Confining the equilibrium size of ¹Σg⁺ in two electrons on charges 1/2, 1, 1 and 1/2 (line)

Two electrons move in the continuum around fixed point charges: X(1), X(2), X(3) and X(4) lie on a line in that order, with spacing R. In atomic units Ĥ = h₁ + h₂ + 1/r₁₂ + C/R, with h = −∇²/2 − (1/2)/r_X(1) − 1/r_X(2) − 1/r_X(3) − (1/2)/r_X(4). Here C/R is the centres' exact repulsion, so C is 2·(1/2)/1 + 1/1 + 2·(1/2)/2 + (1/4)/3 ≈ 2.583. The point group is D∞h, of whose rotations about the z axis only multiples of 45° are used to sort the states. E(R) is the lowest level in ¹Σg⁺ (totally symmetric). Where is its minimum, with the shape held fixed?

Bounds are rounded outwards (lower ones down, upper ones up), C is rounded down in the bound for small R, and each chord's constant term comes from its rounded slope. Gaps and percentages come from the printed numbers, and the gaps are rounded up.

At each size, h is replaced by certified lower bounds on its levels, and 1/r₁₂ by the smaller (Q r₁₂ Q)⁻¹ on a set Q of orbital pairs. That is Bazley's lower bound on E, and it also gives a ρ below the next level. A normalized ψ of K correlated Gaussians gives the upper bound λ, with residual r = (Ĥ − λ)ψ. For a shift c that makes Ĥ + c positive, (Ĥ − E)(Ĥ − ρ)/(Ĥ + c) ≥ 0. This weighted form of Temple's inequality puts E within the gap μ(ρ + c)/(ρ − λ) of λ, for a certified μ ≥ ⟨r|(Ĥ + c)⁻¹|r⟩, rounded up far enough to cover the rounding of λ. An uncertified scan with a small basis locates the well and guides the choice of sizes. At R = 1.83, where ρ = −0.503 and c = 3.489:

K | λ | weighted gap
8 | −1.0664 | 0.0114·2.986/0.5634 ≤ 0.0605
16 | −1.0705 | 0.00257·2.986/0.5675 ≤ 0.0136
32 | −1.07144 | 0.000422·2.986/0.56844 ≤ 0.00222
64 | −1.071592 | 4.11×10⁻⁵·2.986/0.568592 ≤ 0.000216
128 | −1.0716064 | 3.12×10⁻⁶·2.986/0.5686064 ≤ 0.0000164
256 | −1.07160738 | 3.51×10⁻⁷·2.986/0.56860738 ≤ 0.00000185

The well's lowest upper bound is U = −1.07160738, at R = 1.83. Other sizes, each with its own c, can do with fewer Gaussians where they lie well above that:

R | Bazley | ρ | K | λ | weighted gap | best lower bound L | seconds
0.8 | −0.6587 | 0.438 | 8 | −0.6207 | 0.0107·5.009/1.0587 ≤ 0.0507 | −0.6587 | 6.9
1.45 | −1.0737 | −0.345 | 32 | −1.04879 | 0.000380·3.174/0.70379 ≤ 0.00172 | −1.05051 | 8.3
1.7 | −1.0910 | −0.458 | 64 | −1.069549 | 4.08×10⁻⁵·2.923/0.611549 ≤ 0.000196 | −1.069745 | 12
1.785 | −1.0914 | −0.488 | 128 | −1.0713639 | 3.36×10⁻⁶·2.965/0.5833639 ≤ 0.0000171 | −1.0713810 | 23
1.817 | −1.0915 | −0.499 | 256 | −1.07158205 | 3.26×10⁻⁷·2.98/0.57258205 ≤ 0.00000170 | −1.07158375 | 63
1.8265 | −1.0916 | −0.502 | 256 | −1.07160398 | 3.41×10⁻⁷·2.984/0.56960398 ≤ 0.00000179 | −1.07160577 | 74
1.83 | −1.0910 | −0.503 | 256 | −1.07160738 | 3.51×10⁻⁷·2.986/0.56860738 ≤ 0.00000185 | −1.07160923 | 79
1.8395 | −1.0913 | −0.505 | 256 | −1.07160422 | 3.75×10⁻⁷·2.991/0.56660422 ≤ 0.00000198 | −1.07160620 | 83
1.849 | −1.0909 | −0.508 | 256 | −1.07158339 | 2.86×10⁻⁷·2.795/0.56358339 ≤ 0.00000142 | −1.07158481 | 76
1.88 | −1.0906 | −0.517 | 128 | −1.0713973 | 3.52×10⁻⁶·2.809/0.5543973 ≤ 0.0000179 | −1.0714152 | 24
1.97 | −1.0849 | −0.538 | 128 | −1.0699771 | 3.26×10⁻⁶·2.851/0.5319771 ≤ 0.0000175 | −1.0699946 | 24
2.25 | −1.0724 | −0.596 | 64 | −1.060050 | 4.27×10⁻⁵·2.656/0.464050 ≤ 0.000245 | −1.060295 | 12
3 | −1.0323 | −0.700 | 32 | −1.02415 | 0.000338·2.499/0.32415 ≤ 0.00261 | −1.02676 | 7.8
4.7 | −0.9908 | −0.712 | 8 | −0.9871 | 0.00328·2.599/0.2751 ≤ 0.0310 | −0.9908 | 6.0
7.5 | −0.9908 | −0.681 | 8 | −0.98885 | 0.000765·2.795/0.30785 ≤ 0.00695 | −0.9908 | 6.8
12 | −0.9933 | −0.663 | 8 | −0.99281 | 0.000659·2.942/0.32981 ≤ 0.00588 | −0.9933 | 8.8
19 | −0.9961 | −0.648 | 8 | −0.99535 | 0.000655·3.037/0.34735 ≤ 0.00573 | −0.9961 | 6.9
30 | −0.9978 | −0.637 | 8 | −0.99695 | 0.000654·3.097/0.35995 ≤ 0.00563 | −0.9978 | 6.4
48 | −0.9986 | −0.633 | 8 | −0.99799 | 0.000654·3.134/0.36499 ≤ 0.00562 | −0.9986 | 16
75 | −0.9991 | −0.880 | 8 | −0.99862 | 0.000654·2.906/0.11862 ≤ 0.01603 | −0.9991 | 21

Scaling lengths by R turns R²Ĥ into a kinetic energy plus R times a fixed potential, so R²E is concave and lies above its chords. Between sizes a and b, R²(E − U) is therefore at least its own chord less |U|(R − a)(b − R). Give each size with L > U the reach w = R√((L − U)/|U|), rounded down. By Cauchy–Schwarz, E stays above U between two sizes whose reaches add up to more than the step between them:

R | L − U | w | w + next w, against the step
0.8 | 0.41290738 | 0.496 | 0.699 > 0.65
1.45 | 0.02109738 | 0.203 | 0.2738 > 0.25
1.7 | 0.00186238 | 0.0708 | 0.0967 > 0.085
1.785 | 0.00022638 | 0.0259 | 0.03443 > 0.032
1.817 | 0.00002363 | 0.00853 | 0.01076 > 0.0095
1.8265 | 0.00000161 | 0.00223 | —
1.83 | −0.00000185 | no reach | —
1.8395 | 0.00000118 | 0.00193 | 0.01041 > 0.0095
1.849 | 0.00002257 | 0.00848 | 0.03358 > 0.031
1.88 | 0.00019218 | 0.0251 | 0.1015 > 0.09
1.97 | 0.00161278 | 0.0764 | 0.3074 > 0.28
2.25 | 0.01131238 | 0.231 | 0.844 > 0.75
3 | 0.04484738 | 0.613 | 1.903 > 1.7
4.7 | 0.08080738 | 1.29 | 3.34 > 2.8
7.5 | 0.08080738 | 2.05 | 5.29 > 4.5
12 | 0.07830738 | 3.24 | 8.28 > 7
19 | 0.07550738 | 5.04 | 12.91 > 11
30 | 0.07380738 | 7.87 | 20.37 > 18
48 | 0.07300738 | 12.5 | 32 > 27
75 | 0.07250738 | 19.5 | —

For small R, uniting the centres and dropping the electrons' repulsion (1s², charge 3) gives E ≥ −9 + 2.5833/R, which is at least −0.39 up to R = 0.3. Its reach there is 0.239, and 0.735 > 0.5 joins it to R = 0.8. For large R, the lowest level of h is above −0.5234 at R = 75 and never falls on stretching (Lieb and Simon), so from there on E ≥ −1.0468 > U. Over all R, then, E is lowest between R = 1.8265 and 1.8395 (±0.35%). The chords there, rounded down to R²E ≥ 3.58788379 − 3.92163713R and 3.60536706 − 3.93119083R, keep E above −1.0716093 and −1.0716150, so that minimum is in [−1.0716150, −1.07160738]. E is at least −0.9908 at R = 4.7 and down to −0.99862 or less at 75, so a barrier separates the well from the latter size. Scaling a trial function of kinetic energy T from its own size a gives E(R) ≤ T(a/R)² + (λ − T)(a/R). That is weakest between R = 4.7 and 7.5, where T = 0.9692 and 0.9988, and keeps E below −0.932 all the way. So the barrier is between 0.08080738 and 0.1396150 high. The minimum is between 0.07160738 and 0.0716150 below separated centres with one 1s electron on a charge 1 and one 1s electron on another charge 1 (−1/2 − 1/2 = −1), a depth known to ±0.0053%. Other ways of breaking up, or of changing shape, may lie lower. Bazley's bounds alone first exceed U at R = 0.8 and 3, going outwards.